Free energy of the spin-½ Heisenberg ferromagnet on the deltoidal trihexagonal lattice with two types of bond at T = 8

The infinite deltoidal trihexagonal lattice has sites A to F in each cell (x,y). With a bare letter meaning cell 0, the bonds of type 1 are the translates of A–B, A–C, A–F(0,−1), B–D(−1,0), B–E, C–D, C–E(1,−1), D–F and E–F; those of type 2 are the translates of B–E(0,−1), C–E and E–F(−1,0). Each site has Pauli matrices σ = (X, Y, Z), and H is the sum of −σᵢ·σⱼ over bonds of type 1 and −2 σᵢ·σⱼ over bonds of type 2. Bound f = −T ln tr e^(−H/T) per site.

Bounds are rounded outwards (lower ones down, upper ones up). Gaps and their scale Δ come from the printed numbers, and Δ is rounded up.

Cover the lattice with copies of a tile of N sites. The product of their Gibbs states gives Nf ≤ −T ln tr e^(−H_tile/T) + ⟨cut bonds⟩ (Gibbs–Bogoliubov). For a lower bound, put bonds related by H's symmetries in one class, and divide each coupling in the tile by the share of its class that the tiles keep. H is then the mean of that tiling's symmetric images, and as f is concave in H, Nf is at least the scaled tile's free energy.

The tile 1 = F(−1,0), 2 = A, 3 = C, 4 = D, 5 = E, 6 = B(0,1) has these levels.
total spin 0: 5 − √73, 2, 6 (×2), 5 + √73
total spin 1: the characteristic polynomial has the factor E⁴ − 12E³ − 36E² + 304E + 256, and the levels are −5.052, −2 (×2), 3 − √17, −0.789, 5.002, 3 + √17, 10, 12.839
total spin 2: 1 − √57, −6, −4, 0, 1 + √57
total spin 3: −8
With them unrounded, the trace is 7e^(1) + 5e^(0.82) + 5e^(3/4) + 3e^(0.63) + 5e^(1/2) + … ≈ 83.784, and the cut bonds average zero, so f ≤ −5.9043. It lacks a class of bond, and so gives no lower bound.

These are the bounds from the tiles found to keep the most squared coupling, with times that leave out that search.
N | bonds kept | f ≥ | f ≤ | time
6 | 5 of 12 | – | −5.9043 | 0.02 s
12 | 13 of 24 | −6.4542 | −5.9459 | 2 s

Now order the sites by y, then x, then letter. Give each a shield, a few earlier sites, and let h be its bonds to earlier sites. By strong subadditivity, f is at least the mean over sites of ⟨h⟩ − T[S(site and shield) − S(shield)]. Each term alone is at least −T ln λmax(R), where R is e^(−h/T) traced over the site.
A has the earlier neighbour F(0,−1), and R = 2.043. Its shield then grows by E(0,−1), E(1,−1), D(−1,0), F(−1,0).
B has the earlier neighbours A, D(−1,0), E(0,−1), and R has eigenvalues 2.054 (×2), 2.162 (×2), 2.400 (×4). Its shield then grows by F(−1,0), E(1,−1).
C has the earlier neighbours A, E(1,−1), and R has eigenvalues 2.000, 2.116 (×3). Its shield then grows by F(−1,0), B, E(2,−1).
D has the earlier neighbour C, and R = 2.043. Its shield then grows by E(1,−1), F(−1,0), B, E(2,−1).
E has the earlier neighbours C, B, F(−1,0), and R has eigenvalues 2.043 (×2), 2.254 (×2), 2.612 (×4). Its shield then grows by D, E(−1,0).
F has the earlier neighbours E, D, and R has eigenvalues 2.000, 2.116 (×3). Its shield then grows by E(2,−1), E(1,−1), F(1,−1).
So −(4/3) ln(2.043 × 2.400 × 2.116 × 2.043 × 2.612 × 2.116) gives f ≥ −6.36. The Markov entropy decomposition instead minimizes that mean over density matrices that agree wherever their images under H's symmetries overlap, with shields grown to k sites. Its gap to the best tiling's f ≤ −5.9459 is given relative to Δ = 0.568, the most that the best lower bound lets f lie below −T ln 2.
k | unknown averages | f ≥ | gap/Δ | time
1 | 13 | −6.2908 | 61% | 0.5 s
2 | 13 | −6.2168 | 48% | 0.5 s
3 | 35 | −6.1624 | 38% | 0.6 s
4 | 125 | −6.1194 | 31% | 0.9 s
5 | 493 | −6.1131 | 29% | 4 s

These are some uncertified averages in the density matrices that attain those bounds.
average | k = 1 | k = 2 | k = 5
⟨XX⟩ on A, B | 0.156 | 0.122 | 0.111
⟨XX⟩ on B, E | 0.164 | 0.146 | 0.110
⟨XX⟩ on B, E(0,−1) | 0.213 | 0.217 | 0.184
⟨ZZ⟩ on A, E(0,−1) | 0.311 | 0.062 | 0.038
⟨ZZ⟩ on A, D(−1,0) | 0.333 | 0.333 | 0.016
⟨ZZ⟩ on C, B | 0.298 | 0.272 | 0.040
⟨ZZ⟩ on C, F(−1,0) | 0.333 | 0.333 | 0.049

With translations as the only lattice symmetry, k = 4 gives −6.1238. For comparison, the high-temperature series −T ln 2 − (21/4)T⁻¹ + (11/2)T⁻² + (155/8)T⁻³ is no bound. It is set beside the bounds on f here.
T | k = 4 ≥ | tiles ≤ | series
32 | −22.340 | −22.296 | −22.339
16 | −11.398 | −11.312 | −11.392
8 | −6.120 | −5.945 | −6.078
4 | −3.776 | −3.424 | −3.439
2 | −2.932 | −2.316 | −0.214